A ring of 19 squares around 1/2 of a flux quantum

· · · · · A ·
· · · · · B C
· · · D E F G
· · · H ○ ○ I
· J K L M N O
P Q R S · · ·

A flux f = 1/2 threads the hole ○, and the lettered unit squares are field-free, with Neumann walls. Bound the lowest eigenvalue λ₁ of the continuum magnetic Laplacian.

Bounds, including those on the difference between two levels, are rounded outwards (lower ones down, upper ones up). Gaps and that difference come from the printed bounds.

For an upper bound, let ψ have constant modulus, and let its phase change only across the strips from the hole to the outside: E, H, I, M and N of length 1; ABF of length 3. They add like resistors, to Σ1/length = 16/3, so λ₁ ≤ π²/(19×16/3) ≤ 0.0974.

From below, split ψ into its means on the squares and a remainder, which costs at least π². That gives 1/λ₁ ≤ 1/a + 1/π², where a is the lowest level of the squares' graph Laplacian, with the phase π on LM. Less 0.0376, that matrix has these Gaussian pivots:

square | neighbours | diagonal | pivot
A | B | 0.9624 | 0.962
B | A C F | 2.9624 | 1.923
C | B G | 1.9624 | 1.442
D | E H | 1.9624 | 1.962
E | D F | 1.9624 | 1.453
F | B E G | 2.9624 | 1.567
G | C F I | 2.9624 | 1.088
H | D L | 1.9624 | 1.110
I | G O | 1.9624 | 0.973
J | K Q | 1.9624 | 1.962
K | J L R | 2.9624 | 2.453
L | H K M S | 3.9624 | 2.589
M | L N | 1.9624 | 1.576
N | M O | 1.9624 | 1.328
O | I N | 1.9624 | 0.241
P | Q | 0.9624 | 0.962
Q | J P R | 2.9624 | 1.285
R | K Q S | 2.9624 | 1.243
S | L R | 1.9624 | 0.00061

All 19 are positive, so a > 0.0376 and λ₁ ≥ 0.0374. On Crouzeix–Raviart triangles of diameter h:

h | edges | Liu's bound | linear Ritz | gap/Ritz | time
1 | 130 | 0.0407 | 0.0507 | 20% | 20 ms
1/2 | 488 | 0.0433 | 0.0473 | 8.5% | 40 ms
1/4 | 1888 | 0.0444 | 0.0460 | 3.5% | 60 ms
1/8 | 7424 | 0.04485 | 0.04548 | 1.4% | 0.3 s

Given Liu's bound on a higher level, Lehmann–Goerisch with quartic elements encloses two.

f | graph bound | given | λ₁ | λ₂ | strips' bound
1/10 | 0.00210 | λ₃ ≥ 0.393 | 0.002613 to 0.002614 | 0.1174 to 0.1175 | 3π²/7600 ≤ 0.00390
1/5 | 0.00829 | λ₃ ≥ 0.378 | 0.01022 to 0.01023 | 0.1096 to 0.1097 | 3π²/1900 ≤ 0.0156
3/10 | 0.0178 | λ₃ ≥ 0.362 | 0.02205 to 0.02206 | 0.09735 to 0.09736 | 27π²/7600 ≤ 0.0351
2/5 | 0.0296 | λ₃ ≥ 0.351 | 0.03618 to 0.03619 | 0.08269 to 0.08270 | 3π²/475 ≤ 0.0624
9/20 | 0.0349 | λ₃ ≥ 0.348 | 0.04238 to 0.04239 | 0.07631 to 0.07633 | 243π²/30400 ≤ 0.0789
1/2 | 0.0374 | λ₃ ≥ 0.347 | 0.04516 to 0.04517 | 0.07347 to 0.07348 | 3π²/304 ≤ 0.0974

At f = 1/2 they avoid crossing by 0.0283 to 0.0284, and the lower quartic state has these probabilities, in percent and uncertified:

   ·    ·    ·    ·    ·  0.9    ·
   ·    ·    ·    ·    ·  0.8  0.6
   ·    ·    ·  4.1  2.4  0.9  0.3
   ·    ·    ·  5.8    ○    ○  0.1
   · 12.0 10.3  7.7  5.0  2.2  0.8
13.4 12.4 10.9  9.4    ·    ·    ·